Bounds on the lowest ²Σ⁺ and ⁴Σ⁺ levels of BH₂⁴⁺ (line with spacings R and 2R, R = 1 bohr)

Three electrons move in the continuum around fixed nuclei: H(1), H(2) and B lie on a line in that order, with spacings R and 2R, where R = 1. In atomic units Ĥ = h₁ + h₂ + h₃ + 1/r₁₂ + 1/r₁₃ + 1/r₂₃, with h = −∇²/2 − 1/r_H(1) − 1/r_H(2) − 5/r_B. Energies omit the nuclear repulsion, 1/1 + 5/2 + 5/3 ≈ 5.167. The point group is C∞v, of whose rotations about the z axis only multiples of 45° are used to sort the states. In each of the sectors ²Σ⁺ (totally symmetric) and ⁴Σ⁺, the levels are E₀ ≤ E₁ ≤ …, with each multiplet counted once. Enclose E₀.

Bounds are rounded outwards (lower ones and ρ down, upper ones up). Percentage gaps come from the printed numbers.

The simplest bound unites the centres. With the hydrogen-like g_A = −∇²/2 − 7/r_A, h = (1/7)g_H(1) + (1/7)g_H(2) + (5/7)g_B, so dropping the repulsion and filling each g's shells gives at least −55.125 for doublets (1s² 2s) and −36.75 for quartets (1s 2s 2p). The states of h below −1.56 are counted by the eigenvalues above 1 of its Birman–Schwinger kernel. Expanding that in 1518 Sturmians, with a bound on the rest, shows that eigenvalue number 19 is at most 0.96, so there are only 18: 8×σ + 4×π + δ. Gaussian orbitals |i⟩ approximate those, and 3×π + 7×σ + δ more allow for correlation. Bounds on their residuals prove h ≥ Σ eᵢ|i⟩⟨i| − 1.56(1 − P), where P projects on all 33. These are the main ones used below, with their radius about the centre of charge, their mean inverse distance from each kind of centre (which shows where they sit) and their e:

orbital | √⟨r²⟩ | ⟨1/r_H(1)⟩ | ⟨1/r_H(2)⟩ | ⟨1/r_B⟩ | e
1σ | 0.791 | 0.33 | 0.50 | 5.00 | −13.336
2σ | 1.06 | 0.50 | 0.89 | 1.09 | −4.314
1π | 1.26 | 0.33 | 0.49 | 1.26 | −3.933
3σ | 1.64 | 0.28 | 0.38 | 1.28 | −3.783
4σ | 1.8 | 1.05 | 1.26 | 0.66 | −3.285
5σ | 2.3 | 0.56 | 0.63 | 0.53 | −2.186
1δ | 2.1 | 0.32 | 0.42 | 0.59 | −2.089

Without repulsion a configuration has its bare energy, the sum of its e. Bazley's projection restores part of the repulsion: by Cauchy–Schwarz, 1/r₁₂ is at least the operator that is (Q r₁₂ Q)⁻¹ on a set Q of orbital pairs and 0 elsewhere. One use of it is to split Ĥ into pairs, as half the sum of hᵢ + hⱼ + 2/rᵢⱼ. Each term is then above −16.176 (³Σ⁺) as a triplet and −21.319 (¹Σ⁺) as a singlet. That gives (3/4)(−16.176 − 21.319) ≥ −28.122 for doublets, which have on average 3/2 pairs of each kind, and (3/2)(−16.176) ≥ −24.264 for quartets, whose three pairs are all triplets. With the three projected repulsions kept together, a state with an electron outside P is only known to lie above the other two electrons' bound plus that electron's −1.56. That is a ceiling on the bounds, at −23.894 − 1.56 = −25.454 for doublets and −16.820 − 1.56 = −18.380 for quartets. With all pairs in Q, the sectors with the lowest bounds are:

sector | lowest configuration | bare | configurations | E₀ ≥
²Σ⁺ | (1σ)² 2σ | −13.336 − 13.336 − 4.314 = −30.986 | 2013 | −26.723
²Π | (1σ)² 1π | −13.336 − 13.336 − 3.933 = −30.605 | 2394 | −25.874
²Δ | (1σ)² 1δ | −13.336 − 13.336 − 2.089 = −28.761 | 1391 | ceiling
⁴Σ⁺ | 1σ 2σ 3σ | −13.336 − 4.314 − 3.783 = −21.433 | 827 | −19.191
⁴Π | 1σ 2σ 1π | −13.336 − 4.314 − 3.933 = −21.583 | 1120 | −19.168
⁴Σ⁻ | 1σ (1π)² | −13.336 − 3.933 − 3.933 = −21.202 | 507 | −18.453
⁴Δ | 1σ 2σ 1δ | −13.336 − 4.314 − 2.089 = −19.739 | 625 | ceiling
⁴Φ | 1σ 1π 1δ | −13.336 − 3.933 − 2.089 = −19.358 | 259 | ceiling

The next bare energies in ²Σ⁺ are (1σ)² 3σ at −30.455, (1σ)² 4σ at −29.957 and (1σ)² 5σ at −28.858. The next bare energies in ⁴Σ⁺ are 1σ 2σ 4σ at −20.935, 1σ 3σ 4σ at −20.404 and 1σ 2σ 5σ at −19.836. With Q limited to pairs of the lowest orbitals (31 s in all), the ceiling and the first two levels' bounds are:

orbitals | ²Σ⁺ ceiling | E₀ ≥ | E₁ ≥ | ⁴Σ⁺ ceiling | E₀ ≥ | E₁ ≥
2 | −25.925 | −28.149 | −27.651 | −18.830 | −20.672 | −20.406
4 | −25.920 | −28.144 | −27.646 | −18.680 | −20.672 | −20.406
5 | −25.883 | −27.609 | −27.101 | −18.447 | −20.173 | −19.532
8 | −25.872 | −27.176 | −26.499 | −18.426 | −19.312 | −19.122
12 | −25.861 | −27.155 | −26.454 | −18.414 | −19.299 | −19.070
18 | −25.850 | −27.143 | −26.435 | −18.413 | −19.277 | −19.061
25 | −25.778 | −27.061 | −26.334 | −18.396 | −19.231 | −19.021
33 | −25.454 | −26.723 | −25.970 | −18.380 | −19.191 | −18.973

For a normalized ψ of K symmetrized correlated Gaussians, λ = ⟨Ĥ⟩ is an upper bound and r = (Ĥ − λ)ψ is the residual. If λ < ρ ≤ E₁, then (Ĥ − E₀)(Ĥ − ρ) ≥ 0, which gives Temple's E₀ ≥ λ − ‖r‖²/(ρ − λ). Even with half its kinetic energy, h is certified to stay above −29. So with T the electrons' kinetic energy and any s > 0, Ĥ + c ≥ (T + s)/2 for c = 87 + s/2. Dividing the product by Ĥ + c discounts the residual's short wavelengths, and gives the weighted bound E₀ ≥ λ − μ(ρ + c)/(ρ − λ) for a certified μ ≥ 2⟨r|(T + s)⁻¹|r⟩. Both norms are rounded up far enough to cover the rounding of λ.

²Σ⁺ has ρ = −25.97, s = 20 and c = 97:

K | λ | ‖r‖² | μ | Temple's bound | weighted bound | seconds
4 | −26.268 | 188 | 0.295 | −657.2 | −96.583 | 0.3
8 | −26.408 | 150 | 0.165 | −368.9 | −53.166 | 0.6
16 | −26.476 | 97.9 | 0.0724 | −220.0 | −36.640 | 1.5
32 | −26.510 | 50.3 | 0.0202 | −119.7 | −29.168 | 3.9
64 | −26.519 | 30.0 | 0.00520 | −81.2 | −27.192 | 13
128 | −26.521 | 13.6 | 0.000846 | −51.3 | −26.631 | 47
256 | −26.5217 | 7.54 | 0.000139 | −40.2 | −26.5396 | 170

In the last row ρ − λ = 0.5517, so the weighted bound subtracts 0.000139·71.03/0.5517 ≤ 0.0179.

⁴Σ⁺ has ρ = −18.973, s = 20 and c = 97:

K | λ | ‖r‖² | μ | Temple's bound | weighted bound | seconds
4 | −18.910 | 89.3 | 0.114 | no bound | no bound | 0.4
8 | −19.028 | 99.9 | 0.145 | −1835.4 | −224.736 | 0.7
16 | −19.125 | 64.8 | 0.0660 | −445.5 | −53.006 | 1.9
32 | −19.161 | 44.0 | 0.0215 | −253.3 | −28.085 | 4.6
64 | −19.172 | 26.2 | 0.00649 | −150.9 | −21.717 | 14
128 | −19.175 | 12.0 | 0.00163 | −78.6 | −19.805 | 46
256 | −19.176 | 8.29 | 0.000359 | −60.1 | −19.314 | 180

In the last row ρ − λ = 0.203, so the weighted bound subtracts 0.000359·78.027/0.203 ≤ 0.138.

Here are the lower bounds together. In brackets is each one's gap to the best upper bound, relative to the ionization energy (the ion's ground energy, from a separate trial function, less this level's upper bound: −23.699 + 26.521 = 2.822 for ²Σ⁺) and the mean electron repulsion (1.923 for ⁴Σ⁺).

method | ²Σ⁺ | ⁴Σ⁺
united centres | −55.125 (1014%) | −36.75 (914%)
bare | −30.986 (158%) | −21.433 (117%)
pairs | −28.122 (57%) | −24.264 (265%)
Bazley, 33 orbitals | −26.723 (7.1%) | −19.191 (0.78%)
Temple | −40.2 (485%) | −60.1 (2128%)
weighted | −26.5396 (0.63%) | −19.314 (7.2%)
E₀ ∈ | [−26.5396, −26.5217] | [−19.191, −19.176]

⁴Σ⁺ − ²Σ⁺ is in [7.3307, 7.3636], and the first row whose bound on ⁴Σ⁺ proves that order is "bare". Adding at least 5.166 for the centres puts ²Σ⁺ above −21.374, at least 1.098 above separated ground-state B³⁺ + H + H⁺ (at most −(5 − 5/16)² − 1/2 ≤ −22.472, by a screened 1s² trial function). The lowest doublet is ²Σ⁺, as the same methods give ²Π ≥ −25.874 and at least −25.454 in every other sector. The lowest quartet is ⁴Σ⁺, as the same methods give ⁴Π ≥ −19.168, ⁴Σ⁻ ≥ −18.453 and at least −18.380 in every other sector. The last trial functions have these means, which are not bounds (Σ runs over the electrons or their pairs, and equivalent centres are averaged):

state | kinetic energy | r₁₂ | Σ1/rᵢⱼ | Σ1/r_H(1) | Σ1/r_H(2) | Σ1/r_B
²Σ⁺ | 23.179 | 1.56 | 3.937 | 1.554 | 2.293 | 9.958
⁴Σ⁺ | 16.044 | 1.98 | 1.923 | 1.429 | 2.129 | 6.717